Effective mass along ∇y from the ground state's density, in a body-centred orthorhombic lattice with space group Ibam

In the infinite continuum, H = −∇² + (∇²√ρ)/√ρ has ground state √ρ, where

ρ = 1 + 0.8 C₁ + 0.6 C₂
C₁ = cos x cos y
C₂ = sin 2x sin y cos z

The coordinates are the phases of the reciprocal basis vectors, in which ∇² = ∂x² + 1.5∂y² + 0.5∂z². For small k along ∇y the lowest band is φ|k|². Bound φ = m/m*, which is also a mean-field condensate's superfluid fraction at this density.

Bounds are rounded outwards (lower ones down, upper ones up). Percentages come from the printed numbers.

For periodic u, the state √ρ exp(iκ(y + u)) has energy κ²J, where J = ⟨ρ|∇(y + u)|²⟩ is a mean over the cell. The best u is exact to order κ², so φ = min J/1.5. Subdividing the cell proves 0.13 ≤ ρ ≤ 1.87, so φ ≥ 0.13. By Cauchy–Schwarz, any conserved current also gives a lower bound. A uniform one gives φ ≥ 1/⟨1/ρ⟩ ≥ 0.71, and straight streamlines (Leggett) the mean of each line's harmonic mean, φ ≥ 0.74. At fixed y, ρ averages to 1, so no u(y) improves on φ ≤ 1.

Any u has a residual r = ∇·ρ∇(y + u), and correcting it would lower J by exactly ⟨r (−∇·ρ∇)⁻¹ r⟩. Replacing ρ there by its extremes puts the minimum between J − R/0.13 and J − R/1.87, where R = ⟨r (−∇²)⁻¹ r⟩. These eleven waves are needed, with −∇²f = tf:

wave | t | mean square
f₁ = cos x sin y | 2.5 | 1/4
f₂ = sin 2x cos y cos z | 6 | 1/8
f₃ = sin x cos z | 1.5 | 1/4
f₄ = sin 2y | 6 | 1/2
f₅ = sin x cos 2y cos z | 7.5 | 1/8
f₆ = sin 2y cos 2z | 8 | 1/4
f₇ = sin 3x cos z | 9.5 | 1/4
f₈ = cos 2x sin 2y | 10 | 1/4
f₉ = sin 3x cos 2y cos z | 15.5 | 1/8
f₁₀ = cos 4x sin 2y | 22 | 1/4
f₁₁ = cos 4x sin 2y cos 2z | 24 | 1/8

∇y·∇C₁ = −1.5 f₁ and ∇y·∇C₂ = 1.5 f₂. So u = 0 has r = −1.2 f₁ + 0.9 f₂ and R = 1.2²×(1/4)/2.5 + 0.9²×(1/8)/6 ≈ 0.1609, giving 0.17 ≤ φ ≤ 0.95, which gains nothing from below. Next vary u in f₁ and f₂.

−∇·(C₁∇f₁) = (3/4) f₄ + (5/4) f₈
−∇·(C₂∇f₁) = −(1/4) f₃ − (1/2) f₅ + (3/4) f₇ − (3/2) f₉
−∇·(C₁∇f₂) = (5/8) f₃ + (11/8) f₅ + (13/8) f₇ + (19/8) f₉
−∇·(C₂∇f₂) = (3/8) f₄ + (1/2) f₆ − (11/8) f₁₀ − (3/2) f₁₁

With coefficients c₁ and c₂, J = 1.5 + 0.6 c₁ − 0.225 c₂ + 0.625 c₁² + 0.75 c₂². Near its minimum, u = −0.48 f₁ + 0.15 f₂ has J ≈ 1.3391 and
r = −0.147 f₃ + 0.25425 f₄ − 0.309 f₅ − 0.045 f₆ + 0.021 f₇ + 0.48 f₈ − 0.717 f₉ + 0.12375 f₁₀ + 0.135 f₁₁.
Then R ≈ 0.02083 (its largest parts being 28% from f₈, 26% from f₄ and 20% from f₉), so 0.785 ≤ φ ≤ 0.886. The best u has the symmetry of ∇y·∇ρ, and all such waves up to a cutoff give:

symmetrized waves in u | J/1.5 ≤ | φ ≥ | φ ≤ | width/(1 − φ) | time
6 with t ≤ 6 | 0.887 | 0.814 | 0.882 | 53% | 12 ms
14 with t ≤ 11.5 | 0.881 | 0.839 | 0.878 | 31% | 1 ms
31 with t ≤ 21.5 | 0.876 | 0.863 | 0.875 | 9.4% | 1 ms
69 with t ≤ 35.5 | 0.8732 | 0.8696 | 0.8729 | 2.6% | 16 ms
153 with t ≤ 60 | 0.87249 | 0.87163 | 0.87243 | 0.63% | 19 ms
339 with t ≤ 104 | 0.872309 | 0.872207 | 0.872302 | 0.074% | 91 ms
541 with t ≤ 142.5 | 0.872292 | 0.872261 | 0.872290 | 0.023% | 0.1 s

So 1.146407 ≤ m*/m ≤ 1.146446. Second order in ρ − 1 gives 1 − 0.1609/1.5, which is provably too high, by about 16% of 1 − φ. Along ∇x, φ lies in [0.891, 0.892], so that direction is lighter. Along ∇z, φ lies in [0.995, 0.996], so that direction is lighter.

Changing the modulation gives:

ρ | second order | certified φ
1 + 0.4 C₁ + 0.3 C₂ | 0.973 | [0.972, 0.973]
1 + 0.6 C₂ | 0.989 | [0.988, 0.989]
1 + 0.8 C₁ | 0.904 | [0.892, 0.893]